Particular solutions in a convex pentagon

The vertices are A(0, 0), B(4, 1), C(7, 3), D(3, 4) and E(2, 3), anticlockwise. Enclose the lowest eigenvalues of the continuum −∇² with hard walls.

Bounds are rounded outwards (lower ones down, upper ones up), and the relative error ε is rounded up.

In polar coordinates about a corner, with θ = 0 on the next side and continuous across the polygon, write [ν] = J_ν(1.4r) sin νθ. If ν is a multiple of 180°/angle, this vanishes on both adjacent sides. The sum u of the terms below solves −∇²u = 1.4²u exactly, and is fitted to be small on the walls. Every fit starts from an accurate finite-element estimate of the level.

corner | angle | terms | r, θ at (3.5, 2.5) | value there
A | 42.27° | −1.91[4.258] | 4.301, 21.5° | −0.7204
B | 160.35° | 0.96[1.123] − 0.3[2.245] − 0.25[3.368] − 0.75[4.490] + 0.87[5.613] | 1.581, 74.7° | 0.5466
C | 47.73° | 0.41[3.772] | 3.536, 22.2° | 0.1652
D | 120.96° | 1.53[1.488] − 0.66[2.976] + 0.08[4.464] | 1.581, 63.4° | 0.8046
E | 168.69° | 0.67[1.067] + 0.47[2.134] + 0.42[3.201] + 0.11[4.268] + 0.97[5.335] | 1.581, 105.3° | 0.2050

side | u at its midpoint, corner by corner | proved bound on its size along the side
AB | −0.0243 − 0.4151 + 0.4273 = −0.0121 | 0.020
BC | 0.0618 + 0.2878 − 0.3490 = 0.0006 | 0.014
CD | 0.2962 − 0.2219 − 0.0756 = −0.0013 | 0.014
DE | −0.0986 + 0.0609 + 0.0511 = 0.0134 | 0.015
EA | 0.1782 − 0.1044 − 0.0807 = −0.0069 | 0.017

On the disc of radius 1.3 about (3.5, 2.5), the angular mean of u is 1.001 J₀(1.4r), whose square integrates to 1.001²π×1.3²(J₀² + J₁²), with J₀ = 0.328 and J₁ = 0.582 at the rim. So ‖u‖ ≥ 1.54. Then ε = (wall maximum)√area/‖u‖ ≤ 0.020√12.5/1.54 ≤ 0.046, and Moler–Payne puts a level between 1.4²/(1 ± ε), in [1.87, 2.06]. It is λ₁, since finite elements prove λ₂ ≥ 3.73. Longer sums, with the wavenumber refitted, give:

terms | relative error ε | lower | upper | time
16 | 0.042 | 1.89 | 2.06 | 0.2 s
24 | 0.0028 | 1.973 | 1.985 | 0.4 s
32 | 0.00012 | 1.97895 | 1.97944 | 0.4 s
40 | 8.6×10⁻⁶ | 1.979179 | 1.979214 | 0.5 s
48 | 3.1×10⁻⁶ | 1.979190 | 1.979203 | 0.5 s

With one corner left out and all 32 terms placed at the others, ε is 0.033 without B (ν = 1.123), 0.019 without D (ν = 1.488), 0.019 without E (ν = 1.067), 0.00012 without A (ν = 4.258) and 9.1×10⁻⁵ without C (ν = 3.772).

Higher levels are enclosed in the same way, and numbered by finite-element bounds on their neighbours.

level | the one before ≤ | the next ≥ | ε, 48 terms | enclosure
2 | 1.98 | 5.44 | 9.0×10⁻⁶ | 3.757918 to 3.757987
3 | 3.76 | 6.26 | 5.2×10⁻⁵ | 5.50373 to 5.50431
4 | 5.51 | 7.73 | 4.9×10⁻⁵ | 6.34119 to 6.34182